Ground state of 29 particles with the Coulomb repulsion 1/r in a 2D quartic trap

29 identical classical particles move in 2 dimensions, each with the energy U = ρ⁴/4 at distance ρ from the centre. Each of the 406 pairs adds v = 1/r, with r the straight-line distance. Enclose the lowest energy E₀ over all configurations.

Bounds are rounded outwards (lower ones down, upper ones up). Gaps come from the printed bounds.

The tangent in r² at r = 2.27 gives v ≥ 0.66079 − 0.042746r² (rounded outwards). As Σ_pairs r² ≤ 29 Σρ², each particle is left with U − 1.239634ρ² ≥ −1.5367, and E₀ ≥ 223.7. A regular 29-gon at ρ = 1.74 has the distances 0.376, 0.748, 1.111, 1.461, 1.794, 2.106, 2.393, 2.652, 2.88, 3.075, 3.233, 3.353, 3.434, 3.475. Unrounded, they give v = 2.658, 1.337, 0.9000, 0.6844, 0.5574, 0.4748, 0.4179, 0.3770, 0.3472, 0.3252, 0.3093, 0.2982, 0.2912, 0.2878, with U = 2.29159, so E₀ ≤ 335.2.

The best of 600 numerical descents (one mirror line), with its particles grouped by ρ, and with distances and energies from the unrounded positions:
particles | ρ | azimuths φ (°) | nearest r | ΣU | Σv within
3 | 0.52 to 0.53 | 0 119 241 | 0.784 | 0.055 | 3.326
9 | 1.16 to 1.26 | 22 61 101 142 180 218 259 299 338 | 0.69 to 0.77 | 5.055 | 24.480
17 | 1.85 to 1.95 | 0 21 42 63 84 105 126 148 169 191 212 234 255 276 297 318 339 | 0.68 to 0.7 | 55.282 | 71.611
Pairs between rows add 23.093 (1 with 2), 27.398 (1 with 3), 91.663 (2 with 3). The total, verified and rounded up, gives E₀ ≤ 301.963.

Let K(x, x′) = Σ_m K_m(ρ, ρ′) cos m(φ − φ′). If each K_m is a positive semidefinite form in a few functions of ρ, then Σ_ij K, with i = j included, is a sum of squares. Subtracting it and sharing the one-body terms among the pairs gives E₀ ≥ 406 min [v − 2K(x, x′) + W(x) + W(x′)] with W = [U − K(x, x)]/28. With functions adapted to the trial configuration above, a semidefinite program picks K at sampled positions, and the minimum is then bounded rigorously on small cells, and far out by the growth of U. Its dual, the relaxed optimum, is a pair distribution that no configuration need have. The table gives its (uncertified) particle count and mean ρ in zones cut midway between the rows above. Gaps are relative to 29a|v′(a)| = 41.7, with a = 0.696 the median nearest distance.
functions for m = 0, 1, … | relaxed optimum | lower bound | gap | seconds
4 2 2 1 1 | 2.74 at 0.52, 0.56 at 1.35, 25.7 at 1.7 | 279.8 | 53% | 7.0
5 3 3 2 2 1 1 1 1 | 3.1 at 0.59, 4.52 at 1.19, 21.38 at 1.77 | 294.14 | 19% | 7.2
6 5 4 4 3 3 3 2 2 1 1 1 1 | 1.87 at 0.45, 8.23 at 1.1, 18.9 at 1.86 | 300.48 | 3.6% | 6.9
8 7 6 6 6 5 5 4 4 3 3 3 2 2 2 1 1 1 | 3 at 0.53, 9.48 at 1.24, 16.52 at 1.91 | 301.728 | 0.56% | 19
11 9 9 8 8 8 7 7 6 6 5 5 5 4 4 3 3 3 2 2 2 1 1 1 1 | 2.98 at 0.52, 9.56 at 1.24, 16.46 at 1.91 | 301.787 | 0.42% | 47

A harmonic costs nothing on a thin ring where its own sum vanishes. On the trial's largest row, the unrounded angles give Σ_ij cos m(φ − φ′) = 0.01, 0.0003, 0.02, 0.0003, 4×10⁻⁵, 0.02, 0.002, 0.07, 0.08, 0.0004, 0.06, 0.003, 0.01, 0.33 for m = 1 to 14. Of the best kernel's gap of 0.176 (with shares from unrounded values), 13% is the trial's Σ_ij K, led by m = 0 (7%). Passing from sampled positions to whole cells loses 69%, and the rest is pairs above the minimum.

The number n of particles with ρ < 1.5625 is 12 in the trial and 12.54 in the best kernel's relaxed optimum. Once n is fixed, pairs with two, one or no particles there can have separate minima. For n = 12 a new kernel gives 66 × 0.7408754 + 204 × 0.7431008 + 136 × 0.7451605 ≥ 301.832. One more kernel is made for n = 0 to 11 together and one for n = 13 to 29 together (217 s in all), and each n takes the best bound from any kernel, the earlier ones included:
n | E, at least
0 to 9 | 302.171
10 | 302.049
11 | 301.924
12 | 301.832
13 | 301.833
14 | 301.904
15 to 29 | 301.976
Bounds above 301.963 rule out all but n = 11 to 14 for a ground state. In all, 301.832 ≤ E₀ ≤ 301.963, a gap of 0.31% against the tangent's 188%.